How few T2′ squares a good lower bound needs

Example 1: ethenethiol, in the valence orbitals of 6-31G

Ethenethiol (C₂H₄S, SMILES C=CS, with its heavy atoms numbered from the left). Its nuclei are fixed at these points, in Å:
C1 0.272 −1.646 0
C2 −0.51 −0.58 0
S 0.03 1.087 0
H4 1.346 −1.57 0
H5 −0.145 −2.637 0
H6 −1.587 −0.642 0
H7 1.336 0.82 0
We keep 18 electrons in 16 localized RHF/6-31G valence orbitals, freeze 14 core electrons and leave out everything beyond the span of the intrinsic atomic orbitals (built on a minimal ANO-RCC basis). Filled in Hartree–Fock: 1 = σ(C1–C2), 2 = π(C1–C2), 3 = σ(C1–H4), 4 = σ(C1–H5), 5 = σ(C2–S), 6 = σ(C2–H6), 7 = sp(S), 8 = p(S), 9 = σ(S–H7). Empty: 10 = σ*(C1–C2), 11 = π*(C1–C2), 12 = σ*(C1–H4), 13 = σ*(C1–H5), 14 = σ*(C2–S), 15 = σ*(C2–H6), 16 = σ*(S–H7).

H is the Hamiltonian in these orbitals, defined by its integrals rounded to doubles, and E₀ is its lowest singlet energy, in this finite basis and not the continuum. Energies are in millihartree, measured from the Hartree–Fock energy, rounded to −475.47183 hartree. Hartree–Fock means the solution that our iterations reach, which need not be the lowest. Bounds are proved, rounding errors included, and other numbers are only computed. The bounds are rounded outwards, and the windows between them come from the printed numbers, as do percentages. A solve can stop short of its optimum, usually by under 0.1 millihartree, so two solves of the same program can differ slightly.

A lower bound L comes from a semidefinite program that writes H − L as a sum of squares, plus terms that vanish at this electron number and spin. The P, Q and G conditions supply the squares O†O in which O is a sum of terms a_p a_q (P), of terms a†_p a†_q (Q), or of terms a†_p a_q and a constant (G). The T2′ condition supplies (C + u)†(C + u) + (C + v)(C + v)†, whose three-body parts cancel. Here C is a sum of cubic terms a†_p a_q a_r, and u and v are sums of single annihilators. We use the doublet part of T2′, in which C has spin ½ and is a sum of terms E_pq a_r, where E_pq = a†_p↑ a_q↑ + a†_p↓ a_q↓. The dual program minimizes the energy over one- and two-electron density matrices that give the vanishing terms a zero mean and no allowed square a negative one. No real state need have these relaxed density matrices. A square's mean is a quadratic form in its coefficients, so each condition says that this form's matrix has no negative eigenvalue. To write it, we normal-order the terms with respect to Hartree–Fock, and count distinct products of spin-orbital operators as orthonormal.

An upper bound comes from a trial state, for which we try two or more choices of orbitals and starting point, suggested by a rough solve with T2′, and keep the most promising. Apart from the bound, we compute the state's second-order perturbation correction, from a random sample of its terms if there are too many to sum.

A selected-CI trial state of about 500,000 determinants in localized orbitals gives E₀ ≤ −170.8, and second-order perturbation theory would lower its energy by 0.04. P, Q and G give E₀ ≥ −220.3, so the window between the bounds is 49.5 wide.

With T2′ in full, E₀ ≥ −172.1, a window of 1.3. The certificate isn't unique, since a conserved quantity such as N̂ times an annihilator can be moved between C and u and v. We move all of those out of C, which makes its coefficients traceless. We count a doublet of squares as one, and call the sum of its squared coefficients its weight. The certificate then has 17 orthogonal T2′ squares that weigh over 1 millihartree, and their weights are 1800, 1500, 1500, 1400, 1200, 960, 950, 870, 830, 730, 710, 600, 560, 460, 380, 360 and 94. That count can be set by how many squares our solver starts with (one for each orbital and four more), and need not be what the optimum requires.

A solver that stores the squares themselves pays for each one, so we now limit their number, and leave P, Q and G unlimited. The problem is no longer convex, so these bounds are proved but may not be the best at each rank. Each new square starts from a lowest eigenvector of the whole T2′ matrix at the present relaxed density matrices, and then all the squares are optimized again. We try the ranks 1 to 6, 8, 10 and 13, and stop early if we have 98.5% of the gain of T2′ in full. Eigenvalues are in thousandths. We rotate the squares among themselves so that their u and v are concentrated on few orbitals, and show their largest coefficients, in √hartree, for annihilators of spin up and with the doublet's whole weight. We show them up to rank 6, and at the last rank. E(p,q) is E_pq.

Rank 1. The lowest eigenvalues beforehand are −27.8, −27.5, −26.9, −26.1 and −25.6.
Square 1 weighs 2600 and is led by σ*(C1–C2): v = −1.01 a1 + …, u = 1.02 a10 + …, C = −0.12 E(12,13) a10 − 0.11 E(3,4) a10 + 0.11 E(4,3) a10 + …
This gives E₀ ≥ −203.1, a window of 32.3, and gains 17.2.

Rank 2. The lowest eigenvalues beforehand are −23.0, −22.5, −22.0, −21.1 and −20.9.
Square 1 weighs 5300: v = −0.04 a6 + …, u = 0.11 a14 − 0.10 a11 − 0.04 a15 + 0.03 a16 + …, C = 0.53 E(6,6) a6 + 0.52 E(15,15) a6 + 0.35 E(15,6) a15 + …
Square 2 weighs 2500 and is led by σ*(C1–C2): v = −1.00 a1 + …, u = 1.06 a10 + …, C = 0.09 E(15,15) a15 + 0.09 E(2,13) a4 + 0.08 E(10,10) a1 + …
This gives E₀ ≥ −191.8, a window of 21.0, and gains 11.3.

Rank 3. The lowest eigenvalues beforehand are −15.8, −14.3, −13.2, −13.0 and −12.1.
Square 1 weighs 5400: v = −0.04 a6 − 0.04 a4 + 0.04 a5 + …, u = 0.10 a14 − 0.07 a13 + …, C = 0.53 E(15,15) a6 + 0.46 E(13,13) a4 + 0.43 E(6,6) a6 + …
Square 2 weighs 2600 and is led by σ*(C1–C2): v = −0.89 a1 + …, u = 1.16 a10 + …, C = −0.12 E(13,4) a13 − 0.11 E(13,13) a4 + 0.08 E(15,15) a15 + …
Square 3 weighs 2200 and is led by π*(C1–C2): v = −0.21 a5 − 0.18 a6 + 0.15 a4 + …, u = 0.58 a11 + …, C = 0.22 E(12,13) a12 + 0.22 E(4,4) a2 + 0.20 E(13,13) a2 + …
This gives E₀ ≥ −185.8, a window of 15.0, and gains 6.0.

Rank 4. The lowest eigenvalues beforehand are −9.3, −8.3, −8.1, −7.8 and −7.4.
Square 1 weighs 5300: v = 0.05 a4 − 0.04 a5 + 0.04 a2 + …, u = 0.08 a13 + 0.04 a15 + …, C = −0.52 E(15,15) a6 − 0.49 E(13,13) a4 − 0.38 E(13,4) a13 + …
Square 2 weighs 2600 and is led by σ*(C1–C2): v = −0.84 a1 + …, u = 1.20 a10 + …, C = −0.08 E(13,4) a13 − 0.07 E(13,13) a4 + 0.07 E(12,12) a12 + …
Square 3 weighs 1900 and is led by σ*(C2–S): v = −0.68 a5 − 0.25 a1 − 0.22 a6 + …, u = 0.77 a14 + …, C = 0.17 E(13,13) a4 + 0.15 E(4,4) a4 + 0.13 E(9,9) a9 + …
Square 4 weighs 1700 and is led by π*(C1–C2): v = −0.42 a6 + 0.15 a3 + …, u = 0.63 a11 + …, C = 0.18 E(12,13) a12 + 0.17 E(13,13) a2 + 0.17 E(4,4) a2 + …
This gives E₀ ≥ −181.2, a window of 10.4, and gains 4.6.

Rank 5. The lowest eigenvalues beforehand are −5.6, −5.4, −5.2, −5.1 and −4.9.
Square 1 weighs 4400: v = 0.05 a4 + 0.04 a2 − 0.03 a5 + …, u = 0.05 a15 − 0.03 a14 + …, C = −0.56 E(13,13) a4 − 0.49 E(15,15) a6 + 0.40 E(15,15) a15 + …
Square 2 weighs 2600 and is led by σ*(C1–C2): v = −0.87 a1 − 0.30 a3 + …, u = 1.20 a10 + …, C = 0.07 E(15,15) a15 − 0.07 E(13,13) a4 + 0.06 E(1,1) a10 + …
Square 3 weighs 1900 and is led by σ*(C2–S): v = −0.70 a5 − 0.26 a6 − 0.21 a1 + …, u = 0.75 a14 + …, C = 0.18 E(13,13) a4 + 0.16 E(9,9) a9 + 0.16 E(4,4) a4 + …
Square 4 weighs 1900 and is led by σ*(C1–H4): v = −0.68 a3 + …, u = 1.03 a12 + …, C = −0.12 E(12,3) a12 + 0.09 E(3,3) a12 − 0.08 E(3,12) a3 + …
Square 5 weighs 1300 and is led by π*(C1–C2): v = −0.53 a6 + …, u = 0.63 a11 + …, C = −0.15 E(15,15) a15 + 0.15 E(4,4) a2 + 0.14 E(13,13) a2 + …
This gives E₀ ≥ −178.2, a window of 7.4, and gains 3.0.

Rank 6. The lowest eigenvalues beforehand are −3.8, −3.7, −3.5, −3.4 and −3.3.
Square 1 weighs 3300: v = 0.04 a4 − 0.03 a5 + …, u = 0.03 a13 − 0.02 a14 − 0.02 a16 + …, C = −0.56 E(13,13) a4 − 0.38 E(13,4) a13 − 0.37 E(4,4) a4 + …
Square 2 weighs 2600 and is led by σ*(C1–C2): v = −0.84 a1 − 0.28 a3 + …, u = 1.22 a10 + …, C = 0.08 E(1,1) a10 − 0.07 E(13,13) a4 + 0.06 E(2,1) a11 + …
Square 3 weighs 2000 and is led by σ*(C2–H6): v = −0.73 a6 − 0.33 a1 + …, u = 1.04 a15 + …, C = −0.11 E(15,6) a15 + 0.10 E(6,6) a15 − 0.08 E(6,15) a6 + …
Square 4 weighs 1900 and is led by σ*(C1–H4): v = −0.67 a3 − 0.21 a4 + …, u = 1.05 a12 + …, C = −0.13 E(12,3) a12 + 0.11 E(3,3) a12 − 0.07 E(3,12) a3 + …
Square 5 weighs 1700 and is led by σ*(C2–S): v = −0.71 a5 − 0.16 a1 + …, u = 0.75 a14 + …, C = 0.18 E(9,9) a9 + 0.18 E(13,13) a4 + 0.13 E(7,7) a7 + …
Square 6 weighs 1100 and is led by π*(C1–C2): v = −0.21 a2 + …, u = 0.66 a11 + …, C = 0.19 E(13,13) a2 + 0.19 E(4,4) a2 + 0.13 E(3,3) a2 + …
This gives E₀ ≥ −175.9, a window of 5.1, and gains 2.3.

Rank 8. The lowest eigenvalues beforehand are −2.6, −2.3, −2.1, −2.0 and −1.9.
This gives E₀ ≥ −173.5, a window of 2.7, and gains 2.4.

Rank 10. The lowest eigenvalues beforehand are −1.3, −1.1, −1.0, −0.9 and −0.8.
Square 1 weighs 1900 and is led by σ*(C1–C2): u = 1.26 a10 + …, C = 0.06 E(3,3) a1 + 0.06 E(12,12) a1 + 0.06 E(11,2) a1 + …
Square 2 weighs 1700 and is led by σ*(C1–H5): v = 0.50 a4 − 0.32 a3 + …, u = 1.10 a13 + …, C = 0.13 E(4,4) a13 − 0.08 E(13,13) a4 + 0.08 E(13,4) a4 + …
Square 3 weighs 1700 and is led by σ*(C1–H4): v = −0.48 a3 − 0.35 a4 + …, u = 1.07 a12 + …, C = 0.12 E(3,3) a12 − 0.09 E(12,3) a12 + 0.07 E(12,3) a3 + …
Square 4 weighs 1600 and is led by σ*(S–H7): v = 0.62 a9 + 0.58 a7 + 0.31 a5 + …, u = 0.75 a16 + …, C = −0.11 E(9,9) a9 − 0.09 E(16,16) a9 + 0.09 E(16,9) a9 + …
Square 5 weighs 1500 and is led by σ*(C2–H6): u = 1.09 a15 + …, C = 0.12 E(6,6) a15 − 0.08 E(15,6) a15 + 0.08 E(15,6) a6 + …
Square 6 weighs 1400 and is led by σ(C2–S): v = 0.65 a5 + 0.14 a6 + …, C = 0.25 E(16,16) a14 + 0.24 E(9,9) a14 + 0.19 E(7,7) a14 + …
Square 7 weighs 1200 and is led by σ(C1–C2): v = 0.94 a1 + 0.31 a3 + 0.30 a4 + …, C = −0.07 E(1,1) a1 − 0.06 E(10,10) a1 − 0.05 E(13,13) a10 + …
Square 8 weighs 1100 and is led by σ*(C2–S): v = −0.22 a5 + …, u = 0.81 a14 + …, C = 0.11 E(7,16) a7 + 0.10 E(5,5) a14 − 0.10 E(9,16) a9 + …
Square 9 weighs 920 and is led by π*(C1–C2): u = 0.69 a11 + …, C = 0.18 E(4,4) a2 + 0.17 E(13,13) a2 + 0.15 E(3,3) a2 + …
Square 10 weighs 900 and is led by σ(C2–H6): v = 0.72 a6 + 0.21 a5 + …, C = −0.14 E(15,15) a6 − 0.10 E(16,16) a14 − 0.09 E(9,9) a14 + …
This gives E₀ ≥ −172.8, a window of 2.0, and gains 0.7.

Of the 48.2 that T2′ can gain, rank 1 gets 36%, rank 3 gets 72% and rank 6 gets 92%.

Example 2: [Cl···CH₃···SH]⁻ with C 3.96 Å from Cl and 1.85 Å from S (singlet), in STO-3G

The definitions and methods carry over from above, with every symbol now referring to this example.

The reacting complex [Cl···CH₃···SH]⁻, with C 3.96 Å from Cl and 1.85 Å from S, in a straight line. Its nuclei are fixed at these points, in Å:
C 0.043 −0.857 0
H2 −0.985 −0.525 0
H3 0.55 −0.503 −0.886
H4 0.55 −0.503 0.886
Cl −0.014 3.103 0
S 0.07 −2.706 0
H7 −1.255 −2.78 0
We keep 22 electrons in 16 localized RHF/STO-3G orbitals, and freeze 22 core electrons. Filled in Hartree–Fock: 1 = σ(C–H2), 2 = σ(C–H3), 3 = σ(C–H4), 4 = σ(C–S), 5 = s(Cl), 6 = p(Cl), 7 = p′(Cl), 8 = pz(Cl), 9 = sp(S), 10 = pz(S), 11 = σ(S–H7). Empty: 12 = σ*(C–H2), 13 = σ*(C–H3), 14 = σ*(C–H4), 15 = σ*(C–S), 16 = σ*(S–H7).

Energies are in millihartree, measured from the Hartree–Fock energy, rounded to −887.37509 hartree.

A selected-CI trial state of about 200,000 determinants in localized orbitals gives E₀ ≤ −109.2, and second-order perturbation theory would lower its energy by less than 0.01. P, Q and G give E₀ ≥ −134.3, so the window between the bounds is 25.1 wide.

With T2′ in full, E₀ ≥ −109.7, a window of 0.5. The certificate then has 27 orthogonal T2′ squares that weigh over 1 millihartree, and their weights are 1700, 1400, 1300, 1100, 1000, 1000, 970, 900, 820, 730, 540, 370, 320, 290, 210, 190, 150, 39, 21, 9.6, 8.4, 3.8, 2.7, 2.5, 2.0, 1.9 and 1.6.

Rank 1. The lowest eigenvalues beforehand are −23.9, −22.2, −18.8, −18.3 and −17.8.
Square 1 weighs 2200 and is led by σ*(C–S): v = −0.55 a1 − 0.41 a4 − 0.40 a3 − 0.40 a2 + …, u = 0.65 a15 + …, C = 0.15 E(9,9) a9 + 0.11 E(4,12) a1 + 0.10 E(12,12) a1 + …
This gives E₀ ≥ −122.8, a window of 13.6, and gains 11.5.

Rank 2. The lowest eigenvalues beforehand are −10.5, −10.1, −9.9, −9.4 and −9.2.
Square 1 weighs 4400: v = 0.08 a3 + 0.08 a2 + …, u = 0.13 a12 + 0.09 a15 − 0.07 a14 + …, C = −0.32 E(11,11) a11 − 0.28 E(16,16) a11 − 0.28 E(1,3) a14 + …
Square 2 weighs 2400 and is led by σ*(C–S): v = −0.49 a4 − 0.40 a1 − 0.39 a3 − 0.39 a2 + …, u = 0.52 a15 + …, C = −0.20 E(15,13) a2 − 0.20 E(15,14) a3 − 0.17 E(1,12) a1 + …
This gives E₀ ≥ −115.8, a window of 6.6, and gains 7.0.

Rank 3. The lowest eigenvalues beforehand are −5.3, −4.8, −4.7, −4.2 and −4.0.
Square 1 weighs 4000: v = −0.04 a9 − 0.04 a2 + …, u = 0.06 a14 + 0.06 a13 − 0.06 a15 + …, C = 0.45 E(11,11) a11 + 0.32 E(16,16) a11 − 0.27 E(14,13) a2 + …
Square 2 weighs 2000 and is led by σ*(C–S): v = −0.54 a4 − 0.48 a1 − 0.37 a2 − 0.37 a3 + …, u = 0.57 a15 + …, C = 0.26 E(9,9) a9 − 0.17 E(15,14) a3 − 0.17 E(15,13) a2 + …
Square 3 weighs 1800 and is led by σ*(C–H2): v = −0.37 a4 + 0.31 a1 + 0.28 a2 + 0.28 a3 + …, u = 0.73 a12 + …, C = 0.15 E(13,13) a13 + 0.15 E(14,14) a14 − 0.12 E(11,11) a11 + …
This gives E₀ ≥ −113.6, a window of 4.4, and gains 2.2.

Rank 4. The lowest eigenvalues beforehand are −3.2, −2.7, −2.5, −2.4 and −2.3.
Square 1 weighs 3500: v = 0.04 a9 − 0.03 a2 + …, u = 0.03 a16 + 0.02 a15 − 0.02 a13 + …, C = −0.66 E(13,13) a13 − 0.48 E(11,11) a11 − 0.31 E(16,16) a11 + …
Square 2 weighs 1900 and is led by σ(C–S): v = 0.67 a4 + 0.17 a2 + …, u = −0.62 a15 + …, C = −0.36 E(9,9) a9 − 0.21 E(11,11) a11 + 0.20 E(13,13) a13 + …
Square 3 weighs 1800 and is led by σ*(C–H4): v = −0.69 a3 − 0.40 a2 − 0.30 a1 + …, u = 0.91 a14 + …, C = −0.10 E(14,3) a14 + 0.09 E(3,3) a14 + 0.07 E(2,2) a13 + …
Square 4 weighs 1700 and is led by σ*(C–H2): v = 0.73 a1 + …, u = 0.95 a12 + …, C = 0.10 E(1,1) a12 − 0.10 E(12,12) a1 + 0.07 E(12,1) a1 + …
This gives E₀ ≥ −111.7, a window of 2.5, and gains 1.9.

Rank 5. The lowest eigenvalues beforehand are −1.8, −1.6, −1.5, −1.4 and −1.1.
Square 1 weighs 2600: v = −0.03 a4 + 0.03 a9 + …, u = 0.09 a16 − 0.06 a15 + …, C = −0.51 E(11,11) a11 − 0.31 E(16,16) a11 − 0.31 E(16,16) a16 + …
Square 2 weighs 1800 and is led by σ*(C–H4): v = −0.78 a3 − 0.36 a2 − 0.25 a1 + …, u = 0.89 a14 + …, C = −0.10 E(14,3) a14 + 0.08 E(3,3) a14 + 0.07 E(14,3) a3 + …
Square 3 weighs 1700 and is led by σ(C–S): v = 0.72 a4 + …, u = −0.57 a15 + …, C = −0.35 E(9,9) a9 + 0.19 E(9,16) a9 + 0.18 E(9,4) a9 + …
Square 4 weighs 1700 and is led by σ*(C–H2): v = 0.78 a1 + …, u = 0.92 a12 + …, C = 0.10 E(1,1) a12 − 0.09 E(12,12) a1 + 0.07 E(12,1) a1 + …
Square 5 weighs 1600 and is led by σ*(C–H3): v = −0.69 a2 − 0.28 a1 + …, u = 0.89 a13 + …, C = −0.09 E(13,2) a13 + 0.09 E(2,2) a13 + 0.06 E(13,2) a2 + …
This gives E₀ ≥ −110.6, a window of 1.4, and gains 1.1.

Rank 6. The lowest eigenvalues beforehand are −1.0, −0.9, −0.7, −0.7 and −0.6.
Square 1 weighs 1900: v = 0.15 a4 − 0.10 a9 + …, u = 0.09 a15 − 0.04 a16 + …, C = 0.30 E(9,9) a9 + 0.20 E(11,11) a16 + 0.20 E(10,10) a15 + …
Square 2 weighs 1800 and is led by σ*(C–H4): v = −0.63 a3 − 0.30 a1 − 0.28 a2 + …, u = 1.01 a14 + …, C = 0.11 E(3,3) a14 − 0.09 E(14,3) a14 − 0.08 E(3,3) a3 + …
Square 3 weighs 1600 and is led by σ*(C–H2): v = 0.57 a1 − 0.24 a2 + …, u = 1.03 a12 + …, C = 0.12 E(1,1) a12 + 0.08 E(12,1) a1 − 0.07 E(12,12) a1 + …
Square 4 weighs 1600 and is led by σ*(C–H3): v = −0.53 a2 − 0.34 a1 + …, u = 1.01 a13 + …, C = 0.11 E(2,2) a13 − 0.09 E(13,2) a13 − 0.09 E(2,2) a2 + …
Square 5 weighs 1500 and is led by σ*(S–H7): v = −0.58 a11 − 0.56 a9 − 0.22 a4 + …, u = 0.80 a16 + …, C = −0.15 E(11,11) a11 + 0.08 E(11,11) a16 − 0.08 E(9,9) a9 + …
Square 6 weighs 1500 and is led by σ*(C–S): v = −0.63 a4 − 0.23 a9 − 0.23 a1 − 0.22 a2 + …, u = 0.72 a15 + …, C = 0.16 E(9,9) a9 − 0.15 E(9,9) a4 − 0.12 E(10,10) a4 + …
This gives E₀ ≥ −110.1, a window of 0.9, and gains 0.5.

Rank 8. The lowest eigenvalues beforehand are −0.49, −0.49, −0.46, −0.42 and −0.28.
Square 1 weighs 1600 and is led by σ*(C–H2): v = 0.65 a1 + …, u = 1.00 a12 + …, C = 0.10 E(1,1) a12 − 0.08 E(12,12) a1 + 0.08 E(12,1) a1 + …
Square 2 weighs 1500 and is led by σ*(S–H7): v = −0.63 a9 − 0.57 a11 − 0.25 a4 + …, u = 0.77 a16 + …, C = −0.15 E(11,11) a11 + 0.07 E(10,10) a11 + 0.07 E(11,11) a16 + …
Square 3 weighs 1500: v = 0.24 a4 − 0.10 a9 + …, u = 0.15 a15 − 0.05 a16 + …, C = 0.26 E(9,9) a9 + 0.22 E(10,10) a15 − 0.22 E(11,16) a11 + …
Square 4 weighs 1300 and is led by σ*(C–H4): u = 1.05 a14 + …, C = 0.11 E(3,3) a14 + 0.08 E(14,3) a3 − 0.08 E(14,3) a14 + …
Square 5 weighs 1300 and is led by σ*(C–H3): u = 1.05 a13 + …, C = 0.11 E(2,2) a13 + 0.08 E(13,2) a2 − 0.08 E(13,2) a13 + …
Square 6 weighs 1300 and is led by σ*(C–S): v = −0.63 a4 − 0.19 a9 − 0.15 a1 + …, u = 0.71 a15 + …, C = −0.12 E(9,9) a4 − 0.10 E(9,4) a9 + 0.10 E(9,9) a9 + …
Square 7 weighs 850 and is led by σ(C–H3): v = 0.81 a2 + 0.26 a1 + …, C = −0.09 E(13,13) a2 + 0.06 E(2,13) a2 − 0.06 E(2,13) a13 + …
Square 8 weighs 850 and is led by σ(C–H4): v = 0.81 a3 + 0.24 a1 + …, C = −0.09 E(14,14) a3 + 0.06 E(3,14) a3 − 0.06 E(3,14) a14 + …
This gives E₀ ≥ −109.8, a window of 0.6, and gains 0.3.

Of the 24.6 that T2′ can gain, rank 1 gets 47%, rank 2 gets 75% and rank 4 gets 92%.

Example 3: hydrogen sulfide with its S–H2 and S–H3 bonds stretched to 1.55 Å, in 6-31+G

The definitions and methods carry over from above, with every symbol now referring to this example.

Hydrogen sulfide (H₂S, SMILES S), with its S–H2 and S–H3 bonds stretched from 1.33 to 1.55 Å. Its nuclei are fixed at these points, in Å:
S 0 0 0.119
H2 0 −1.118 −0.954
H3 0 1.118 −0.954
We keep 8 electrons in 16 localized RHF/6-31+G orbitals, and freeze 10 core electrons. Filled in Hartree–Fock: 1 = s(S), 2 = px(S), 3 = σ(S–H2), 4 = σ(S–H3). Empty: 5 = σ*(S–H2), 6 = σ*(S–H3). Outer (empty, and beyond the valence shells): 7–14 = s, s′, px, py, pz, px′, py′, pz′ on S; 15 = s on H2; 16 = s on H3.

Energies are in millihartree, measured from the Hartree–Fock energy, rounded to −398.60184 hartree.

A selected-CI trial state of about 67,000 determinants in natural orbitals gives E₀ ≤ −88.47, and second-order perturbation theory would lower its energy by less than 0.01. P, Q and G give E₀ ≥ −102.00, so the window between the bounds is 13.53 wide.

With T2′ in full, E₀ ≥ −88.75, a window of 0.28. The certificate then has 19 orthogonal T2′ squares that weigh over 1 millihartree, and their weights are 2200, 2100, 1400, 1400, 1300, 1300, 1100, 770, 740, 450, 440, 400, 350, 220, 170, 160, 4.1, 1.6 and 1.1.

Rank 1. The lowest eigenvalues beforehand are −12.7, −11.9, −11.6, −9.7 and −9.6.
Square 1 weighs 2700 and is led by s(S): v = 0.79 a1 + 0.33 a3 + 0.32 a4 + …, u = −0.17 a7 + …, C = −0.16 E(3,3) a5 − 0.16 E(4,4) a6 + 0.15 E(6,4) a6 + …
This gives E₀ ≥ −94.87, a window of 6.40, and gains 7.13.

Rank 2. The lowest eigenvalues beforehand are −8.2, −6.8, −6.7, −6.5 and −5.7.
Square 1 weighs 2400: v = 0.48 a4 − 0.19 a3 + …, u = 0.14 a5 + …, C = 0.25 E(4,6) a4 − 0.22 E(5,3) a10 − 0.20 E(5,3) a11 + …
Square 2 weighs 2300 and is led by s(S): v = 0.81 a1 + 0.48 a3 + 0.35 a4 + …, u = −0.40 a6 + 0.25 a10 + …, C = −0.11 E(4,4) a4 − 0.10 E(3,3) a5 − 0.10 E(9,7) a2 + …
This gives E₀ ≥ −92.24, a window of 3.77, and gains 2.63.

Rank 3. The lowest eigenvalues beforehand are −3.6, −3.0, −2.5, −2.4 and −2.2.
Square 1 weighs 2100 and is led by s(S): v = 0.98 a1 + …, u = −0.42 a11 + 0.40 a14 − 0.22 a6 + …, C = −0.09 E(16,16) a6 − 0.09 E(2,1) a2 − 0.08 E(9,7) a2 + …
Square 2 weighs 2000 and is led by σ(S–H2): v = 0.91 a3 + …, u = 0.51 a10 − 0.45 a13 + 0.24 a5 + …, C = −0.12 E(15,3) a15 + 0.12 E(15,15) a5 − 0.11 E(3,5) a5 + …
Square 3 weighs 1900 and is led by σ(S–H3): v = 0.90 a4 + …, u = 0.35 a7 − 0.27 a11 + …, C = 0.12 E(16,16) a6 − 0.11 E(16,16) a16 + 0.11 E(16,16) a4 + …
This gives E₀ ≥ −90.15, a window of 1.68, and gains 2.09.

Rank 4. The lowest eigenvalues beforehand are −1.6, −1.2, −1.1, −1.0 and −0.9.
Square 1 weighs 2300 and is led by s(S): v = 0.99 a1 + …, u = 0.62 a7 − 0.41 a8 − 0.34 a11 + 0.32 a14 + …, C = −0.07 E(16,16) a4 − 0.07 E(4,4) a6 − 0.07 E(3,3) a5 + …
Square 2 weighs 2000 and is led by σ(S–H2): v = 0.89 a3 + …, u = 0.45 a10 − 0.43 a13 − 0.33 a14 + 0.32 a11 + …, C = −0.12 E(15,3) a15 − 0.11 E(3,5) a5 − 0.10 E(15,15) a15 + …
Square 3 weighs 2000 and is led by σ(S–H3): v = 0.89 a4 + …, u = −0.39 a10 + 0.38 a13 + 0.37 a7 − 0.33 a14 + …, C = −0.11 E(16,16) a16 − 0.11 E(4,6) a6 − 0.10 E(16,4) a16 + …
Square 4 weighs 1400 and is led by outer px(S): v = 0.56 a2 + …, u = 0.71 a9 − 0.56 a12 + …, C = 0.07 E(7,12) a1 + 0.06 E(7,2) a7 − 0.06 E(1,2) a1 + …
This gives E₀ ≥ −89.38, a window of 0.91, and gains 0.77.

Rank 5. The lowest eigenvalues beforehand are −0.91, −0.62, −0.58, −0.49 and −0.42.
Square 1 weighs 2000 and is led by σ(S–H2): v = 0.87 a3 + …, u = 0.50 a10 − 0.48 a13 + 0.40 a7 + 0.24 a5 + …, C = −0.12 E(15,3) a15 − 0.11 E(15,15) a15 − 0.11 E(3,5) a5 + …
Square 2 weighs 1900 and is led by σ(S–H3): v = 0.88 a4 + …, u = 0.62 a7 + 0.33 a13 − 0.32 a10 − 0.23 a8 + …, C = −0.12 E(16,4) a16 − 0.11 E(4,6) a6 − 0.11 E(16,16) a16 + …
Square 3 weighs 1700 and is led by s(S): v = 0.98 a1 + …, u = −0.32 a8 + 0.27 a7 + 0.24 a11 − 0.21 a16 + …, C = −0.08 E(4,4) a6 − 0.08 E(16,16) a6 − 0.07 E(3,3) a5 + …
Square 4 weighs 1400 and is led by outer px(S): v = 0.55 a2 + …, u = 0.73 a9 − 0.60 a12 + …, C = −0.07 E(12,9) a12 + 0.06 E(5,3) a12 − 0.05 E(9,2) a12 + …
Square 5 weighs 1200 and is led by outer pz(S): u = 0.66 a11 − 0.60 a14 − 0.26 a7 + 0.25 a8 + 0.15 a6 + …, C = −0.10 E(16,16) a16 + 0.08 E(16,16) a4 − 0.07 E(15,15) a15 + …
This gives E₀ ≥ −89.15, a window of 0.68, and gains 0.23.

Rank 6. The lowest eigenvalues beforehand are −0.63, −0.53, −0.45, −0.34 and −0.27.
Square 1 weighs 1800 and is led by σ(S–H3): v = 0.85 a4 + …, u = 0.70 a7 − 0.30 a8 + 0.24 a6 + 0.19 a16 + …, C = −0.15 E(16,4) a16 + 0.13 E(16,16) a6 − 0.10 E(4,6) a6 + …
Square 2 weighs 1800 and is led by s(S): v = 0.93 a1 + …, u = −0.32 a8 + 0.32 a11 − 0.25 a6 − 0.23 a16 + …, C = −0.09 E(16,16) a6 − 0.09 E(4,4) a6 − 0.08 E(15,15) a5 + …
Square 3 weighs 1600 and is led by σ(S–H2): v = 0.85 a3 + …, u = 0.44 a7 + 0.33 a5 + 0.27 a15 + …, C = −0.17 E(15,3) a15 + 0.13 E(15,15) a5 − 0.11 E(15,15) a15 + …
Square 4 weighs 1400 and is led by outer px(S): v = 0.52 a2 + …, u = 0.77 a9 − 0.62 a12 + …, C = −0.08 E(12,9) a12 − 0.06 E(9,2) a12 + 0.06 E(7,2) a7 + …
Square 5 weighs 1300 and is led by outer pz(S): v = 0.17 a1 + …, u = 0.70 a11 − 0.62 a14 + 0.19 a6 + 0.19 a8 + …, C = −0.11 E(16,16) a16 + 0.10 E(16,16) a4 + 0.09 E(15,15) a3 + …
Square 6 weighs 1200 and is led by outer py(S): u = 0.73 a10 − 0.66 a13 − 0.15 a6 + …, C = 0.09 E(16,16) a16 − 0.07 E(15,15) a15 − 0.07 E(16,16) a4 + …
This gives E₀ ≥ −88.96, a window of 0.49, and gains 0.19.

Rank 8. The lowest eigenvalues beforehand are −0.42, −0.30, −0.25, −0.22 and −0.10.
Square 1 weighs 1500 and is led by s(S): v = 0.94 a1 + 0.19 a3 + 0.19 a4 + …, u = −0.20 a8 − 0.19 a6 + …, C = −0.08 E(16,16) a6 − 0.08 E(15,15) a3 − 0.07 E(15,15) a5 + …
Square 2 weighs 1400 and is led by σ(S–H2): v = 0.85 a3 + …, u = 0.37 a5 + 0.30 a15 + …, C = −0.19 E(15,3) a15 − 0.12 E(15,15) a15 + 0.12 E(15,15) a5 + …
Square 3 weighs 1400 and is led by σ(S–H3): v = 0.85 a4 + …, u = 0.37 a6 + 0.28 a16 + …, C = −0.17 E(16,4) a16 − 0.13 E(16,16) a16 + 0.11 E(16,16) a6 + …
Square 4 weighs 1300 and is led by outer pz(S): u = 0.75 a11 − 0.67 a14 + …, C = −0.08 E(15,15) a15 − 0.08 E(16,16) a16 + 0.08 E(16,16) a4 + …
Square 5 weighs 1200 and is led by outer py(S): u = 0.73 a10 − 0.67 a13 − 0.15 a6 + …, C = 0.08 E(16,16) a16 − 0.08 E(15,15) a15 − 0.08 E(16,16) a4 + …
Square 6 weighs 1200 and is led by outer px(S): u = 0.79 a9 − 0.67 a12 + …, C = −0.06 E(12,9) a12 − 0.06 E(1,1) a2 − 0.05 E(9,2) a12 + …
Square 7 weighs 1200 and is led by outer s(S): u = 0.90 a7 − 0.48 a8 + …, C = 0.04 E(16,16) a6 + 0.04 E(9,7) a2 − 0.04 E(1,1) a1 + …
Square 8 weighs 380 and is led by px(S): v = 0.50 a2 + …, C = −0.05 E(12,9) a12 + 0.04 E(9,12) a2 − 0.04 E(9,7) a1 + …
This gives E₀ ≥ −88.83, a window of 0.36, and gains 0.13.

Of the 13.25 that T2′ can gain, rank 1 gets 54%, rank 2 gets 74% and rank 4 gets 95%.